Making a bootstrap see the offset charge of a circuit of four Josephson junctions on three islands

Superconducting islands 1, 2 and 3 and the ground, 0, are joined by the junctions 1–2 (two pairs at a time), 1–3, 2–0 and 2–3. A junction of the default area, 1, has capacitance C and Josephson energy 0.5, in units of e²/2C. A further capacitance C joins each of 1–0, 2–0 and 3–0. H = 4(n − g)ᵀc⁻¹(n − g) + V, where c is the capacitance matrix in units of C, nⱼ = −i ∂/∂φⱼ counts Cooper pairs, with no cut-off, the offset charges are g = (0.25, 0.5, 0.25), and
  V = −0.5 cos φ₂ − 0.5 cos(φ₁ − φ₃) − 0.5 cos(φ₂ − φ₃) − 0.5 cos(2φ₁ − 2φ₂).
Bound the ground energy E₀.

Bounds, including those on the charging energy, ε and the shift, are rounded outwards (lower ones down, upper ones up). Gaps and percentages come from the printed numbers.

Here c = [3, −1, −1; −1, 4, −1; −1, −1, 3], so the charging energy at g = 0 is (11n₁² + 8n₁n₂ + 10n₁n₃ + 8n₂² + 8n₂n₃ + 11n₃²)/6. With the offsets it is (11n₁² + 8n₁n₂ + 10n₁n₃ + 8n₂² + 8n₂n₃ + 11n₃² − 12n₁ − 12n₂ − 12n₃ + 6)/6. With uⱼ = exp(iφⱼ), n − g has the same commutators as n, so squares alone can't prove more than the ground energy at g = 0. But charges are integers, which makes each of these products P nonnegative:
  n₁(n₁ − 1), n₂(n₂ − 1), n₃(n₃ − 1), (n₁ + n₂)(n₁ + n₂ − 1), (n₁ + n₃)(n₁ + n₃ − 1), (n₂ + n₃)(n₂ + n₃ − 1), (n₁ − n₃)(n₁ − n₃ − 1), (n₁ − n₂)(n₁ − n₂ + 1), (n₂ − n₃)(n₂ − n₃ − 1), (n₁ + n₂ + n₃ − 1)(n₁ + n₂ + n₃ − 2)

Subtracting
  0.1n₁(n₁ − 1) + 0.2n₂(n₂ − 1) + 0.1n₃(n₃ − 1) + 0.4(n₁ + n₃)(n₁ + n₃ − 1)
leaves the charging energy (40n₁² + 40n₁n₂ + 26n₁n₃ + 34n₂² + 40n₂n₃ + 40n₃² − 45n₁ − 54n₂ − 45n₃ + 30)/30, which is at least 0.1862 for all real n. Its offset can only raise the energy, so E₀ ≥ 0.1862 + min ε, where ε is the local energy of any exp F under (20n₁² + 20n₁n₂ + 13n₁n₃ + 17n₂² + 20n₂n₃ + 20n₃²)/15 + V. Take
  F = 0.3 cos φ₂ + 0.22 cos(φ₁ − φ₃) + 0.29 cos(φ₂ − φ₃) + 0.1 cos(2φ₁ − 2φ₂)
  ∂₁F = −0.22 sin(φ₁ − φ₃) − 0.2 sin(2φ₁ − 2φ₂)
  ∂₂F = −0.3 sin φ₂ − 0.29 sin(φ₂ − φ₃) + 0.2 sin(2φ₁ − 2φ₂)
  ∂₃F = 0.22 sin(φ₁ − φ₃) + 0.29 sin(φ₂ − φ₃)
  ε = (−49465 − 48000 cos φ₂ − 12180 cos φ₃ − 31200 cos(φ₁ − φ₃) − 17226 cos(φ₁ − φ₂) + 15300 cos 2φ₂ − 51400 cos(φ₂ − φ₃) − 8400 cos(2φ₁ − φ₂) + 12180 cos(2φ₂ − φ₃) + 13068 cos(2φ₁ − 2φ₃) − 4060 cos(2φ₁ − φ₂ − φ₃) − 14000 cos(2φ₁ − 2φ₂) + 17226 cos(φ₁ + φ₂ − 2φ₃) − 11880 cos(φ₁ − 2φ₂ + φ₃) + 14297 cos(2φ₂ − 2φ₃) + 8400 cos(2φ₁ − 3φ₂) + 11880 cos(3φ₁ − 2φ₂ − φ₃) + 4060 cos(2φ₁ − 3φ₂ + φ₃) + 6800 cos(4φ₁ − 4φ₂))/300000
A sum of squares proves ε ≥ −0.64, so E₀ ≥ −0.4538. On the charge states (0, 0, 0), (0, 0, 1), (0, 1, 0), (0, 2, 0), (1, 0, 0), (1, 1, −1),
  H = [1, 0, −0.25, 0, 0, 0; 0, 5/6, −0.25, 0, −0.25, 0; −0.25, −0.25, 1/3, −0.25, 0, −0.25; 0, 0, −0.25, 7/3, 0, 0; 0, −0.25, 0, 0, 5/6, −0.25; 0, 0, −0.25, 0, −0.25, 7/3],
and the vector (0.28, 0.4, 1, 0.11, 0.18, 0.13) gives E₀ ≤ 0.11.

Level L imposes ⟨O†O⟩ ≥ 0 on products of up to L of V's exponentials, or up to L − 1 and one charge, and ⟨O†PO⟩ ≥ 0 on products of up to L − 1. The duals are checked exactly. The gap is the distance to the best upper bound, relative to the shift E₀(g) − E₀(0) ≈ 0.241.

L | free moments | lower bound without P | with P | gap | seconds
1 | 41 | −0.49 | −0.41 | 1.7 | 0.08
2 | 437 | −0.2421 | −0.0180 | 0.091 | 18

A trial state with all |nⱼ| ≤ 9 gives E₀ ≤ 0.004. At g = 0, the last bound without P and a similar trial state put E₀(0) in [−0.2421, −0.2370], so the shift lies in [0.2190, 0.2461]. At level 2 the heaviest term with P is about 0.38 O†PO, with P = n₁(n₁ − 1) and O ≈ 1 − 0.1u₂u₃⁻¹ + 0.3u₂⁻¹u₃ − 0.2u₁⁻¹u₃ − 0.1u₁²u₂⁻², rounded to tenths and without any smaller terms.

kept at level 2 (selected cases) | lower bound | part of the full gain
no P | −0.2421 | 0%
only ⟨P⟩ ≥ 0 | −0.1227 | 53.3%
only single islands' P | −0.0322 | 93.7%
only P = n₁(n₁ − 1) | −0.1708 | 31.8%
only P = n₂(n₂ − 1) | −0.1550 | 38.9%
only P = n₃(n₃ − 1) | −0.1800 | 27.7%
only P = (n₁ + n₂)(n₁ + n₂ − 1) | −0.2133 | 12.9%
only P = (n₁ + n₃)(n₁ + n₃ − 1) | −0.1012 | 62.9%
only P = (n₂ + n₃)(n₂ + n₃ − 1) | −0.2097 | 14.5%
only P = (n₁ + n₂ + n₃ − 1)(n₁ + n₂ + n₃ − 2) | −0.2421 | 0%
everything | −0.0180 | 100%

The last optimum without P has ⟨n⟩ = g, and its least ⟨P⟩ is ⟨(n₁ + n₃)(n₁ + n₃ − 1)⟩ = −0.20, which no integer charge allows.

As the first offset varies, with the products P shifted to follow it:

g₁ | E₀, from level 2 and a trial state
0 | [−0.077, −0.063]
0.2 | [−0.041, −0.021]
0.4 | [0.051, 0.096]
0.6 | [0.049, 0.076]
0.8 | [−0.032, −0.017]